Onsager's lower bound for Au⁶⁺

The gold ion Au⁶⁺ has 73 electrons and a fixed nucleus, with H = Σᵢ(−½∇ᵢ² − 79/rᵢ) + W (continuum, nonrelativistic, atomic units), where W sums 1/rᵢⱼ over 2628 pairs. Bound its lowest energy E by replacing W with a one-electron potential.

Bounds are rounded outwards (lower ones down, upper ones up). Gaps and percentages come from the printed numbers.

The Hartree–Fock determinant [Xe] 4f¹⁴ 5d⁵ ⁶S gives E ≤ −17856. Its repulsion, 6592, is a spherical Hartree energy of 6928 less X = 336 for exchange and self-interaction. Dropping W leaves hydrogenic shells with 2, 8, 18, 32 and 13 electrons, so E ≥ −79²(2/2 + 8/8 + 18/18 + 32/32 + 13/50) ≥ −26587.

Smear each electron into a unit cloud ∝ exp(−|x − xᵢ|²/s²). By Newton's theorem two clouds repel by at most 1/rᵢⱼ, and the 73 clouds minus any screening charge σ have positive Coulomb energy, a square that we drop. If σ is a sum of Gaussians with charges q and radii a,

W ≥ Σᵢu(rᵢ) − D,  u(r) = Σq erf(r/√(a² + s²))/r − 1/(√(2π)s),  D = ΣΣqq′/√(π(a² + a′²)).

The electrons are now independent, so E is at least the sum of the 73 lowest levels of −½∇² − 79/r + u, less D. One Gaussian, with q = 56.1, a = 0.22 and s = 0.063, makes u = 56.1 erf(r/√0.052369)/r − 1/(0.063√(2π)) and D = 56.1²/(0.22√(2π)) ≤ 5707.07. Sturm counts bound the levels from below, per electron: 1s² −2851.06, 2s² −521.15, 2p⁶ −518.01, 3s² −126.36, 3p⁶ −121.08, 3d¹⁰ −109.58, 4s² −43.70, 4p⁶ −40.47, 4d¹⁰ −33.76, 5s² −25.73, 5p⁶ −24.41, 4f¹⁴ −23.87, 5d⁵ −21.79, so E ≥ −13236.35 − 5707.07 ≥ −18944.

Mean radii run from 0.019 to 1.3, so let each electron take, at each r, the allowed s that makes u largest. Each row refits the parameters (the first four rows start from the later ones), and its gap is measured from −17856.

Gaussians in σ | total charge | allowed widths | E ≥ | gap | gap/X | seconds
1 | 56.1 | 0.063 | −18944 | 1088 | 3.24 | 0.4
5 | 73.01 | 0.05 | −18537 | 681 | 2.03 | 0.5
4 | 72.9 | 0.03, 0.1 | −18302 | 446 | 1.33 | 0.5
5 | 73 | 0.022, 0.052, 0.14 | −18242 | 386 | 1.15 | 0.6
1 | 54.7 | all | −18735 | 879 | 2.62 | 0.3
2 | 67.8 | all | −18239 | 383 | 1.14 | 0.3
3 | 70 | all | −18191 | 335 | 0.997 | 0.9
4 | 72.7 | all | −18182 | 326 | 0.970 | 1
5 | 73 | all | −18180 | 324 | 0.964 | 1

Of the first row's gap, more Gaussians alone remove 37%, free widths alone 19%, and both 70%.

With the single width 0.05, (q, a) = (0.81, 0.052), (5.4, 0.062), (16, 0.13), (31.8, 0.35), (19, 0.91) gives D ≤ 6514.89 and, per electron, the lower bounds 1s² −2788.07, 2s² −481.51, 2p⁶ −472.41, 3s² −118.01, 3p⁶ −110.91, 3d¹⁰ −94.78, 4s² −32.50, 4p⁶ −29.17, 4d¹⁰ −22.37, 5s² −13.44, 4f¹⁴ −12.99, 5p⁶ −12.34, 5d⁵ −10.51, so E ≥ −12021.95 − 6514.89 ≥ −18537.

The last row's (q, a) = (1.6, 0.018), (5.5, 0.05), (15.3, 0.13), (32.5, 0.35), (18.1, 0.9) gives D ≤ 6877.33 (the unrounded sum of self-energies near 56.7, 241, 718, 1204, 145 and cross terms near 187, 210, 167, 36.3, 682, 570, 125, 1503, 344, 687). At a few radii, with one term for each Gaussian and the smeared electron's self-energy last, adding the terms as rounded:

r | best s | u(r) | screened charge 79 − ru
0.01 | 0.013 | 76 + 119 + 132 + 105 + 23 − 31 = 424 | 74.8
0.03 | 0.018 | 48 + 105 + 129 + 104 + 23 − 22 = 387 | 67.4
0.1 | 0.039 | 16.0 + 53.6 + 107.5 + 101.4 + 22.6 − 10.2 = 290.9 | 49.9
0.3 | 0.091 | 5.3 + 18.3 + 50.6 + 82.3 + 21.8 − 4.4 = 173.9 | 26.8
1 | 0.32 | 1.60 + 5.50 + 15.30 + 32.41 + 15.59 − 1.25 = 69.15 | 9.9
3 | 1.2 | 0.53 + 1.83 + 5.10 + 10.83 + 6.01 − 0.33 = 23.97 | 7.1

Its lowest levels, beside those of the bare nucleus:

subshell | electrons | −79²/2n² | level ≥ | running sum
1s | 2 | −3121 | −2713.10 | −5426.20
2s | 2 | −780 | −460.09 | −6346.38
2p | 6 | −780 | −444.00 | −9010.38
3s | 2 | −347 | −111.79 | −9233.96
3p | 6 | −347 | −103.92 | −9857.48
3d | 10 | −347 | −88.91 | −10746.58
4s | 2 | −195 | −27.24 | −10801.06
4p | 6 | −195 | −23.76 | −10943.62
4d | 10 | −195 | −17.24 | −11116.02
4f | 14 | −195 | −8.36 | −11233.06
5s | 2 | −125 | −7.11 | −11247.28
5p | 6 | −125 | −5.90 | −11282.68
5d | 5 | −125 | −3.88 | −11302.08

So E ≥ −11302.08 − 6877.33 ≥ −18180, and the gap of 324 is 1.8% of the upper bound's size and 4.9% of the repulsion. Deleting each Gaussian in turn, without refitting, costs 57, 331, 1104, 1599 and 163.

Evaluating each step in the determinant splits the gap (uncertified):

source | first row | last row
smearing | 439 | 140
square: clouds about their mean | 256 | 180
square: that mean minus σ | 310 | 1
the rest: orbital relaxation, mesh and rounding | 83 | 3

The hole energy, u minus the potential of σ, stands in for exchange. Per electron:

orbital | ⟨r⟩ | s there | exchange | hole energy | ratio
1s | 0.019 | 0.015 | −27.7 | −42.4 | 1.5
2s | 0.081 | 0.033 | −11.4 | −19.8 | 1.7
2p | 0.068 | 0.030 | −11.3 | −22.0 | 1.9
3s | 0.20 | 0.064 | −5.74 | −10.5 | 1.8
3p | 0.19 | 0.062 | −5.61 | −11.0 | 2.0
3d | 0.17 | 0.057 | −5.44 | −11.5 | 2.1
4s | 0.45 | 0.13 | −3.03 | −5.47 | 1.8
4p | 0.45 | 0.13 | −2.87 | −5.48 | 1.9
4d | 0.46 | 0.13 | −2.58 | −5.34 | 2.1
4f | 0.48 | 0.14 | −2.09 | −4.93 | 2.4
5s | 1.0 | 0.32 | −1.09 | −2.23 | 2.0
5p | 1.1 | 0.36 | −0.934 | −2.08 | 2.2
5d | 1.3 | 0.44 | −0.758 | −1.70 | 2.2

Summed over the determinant's electrons, hole energies overshoot exchange by 29, 81, 102, 88 and 14 in shells n = 1, 2, 3, 4 and 5. The gap is 90 times the 5d orbital's binding energy, 3.62, far too coarse for ionization energies.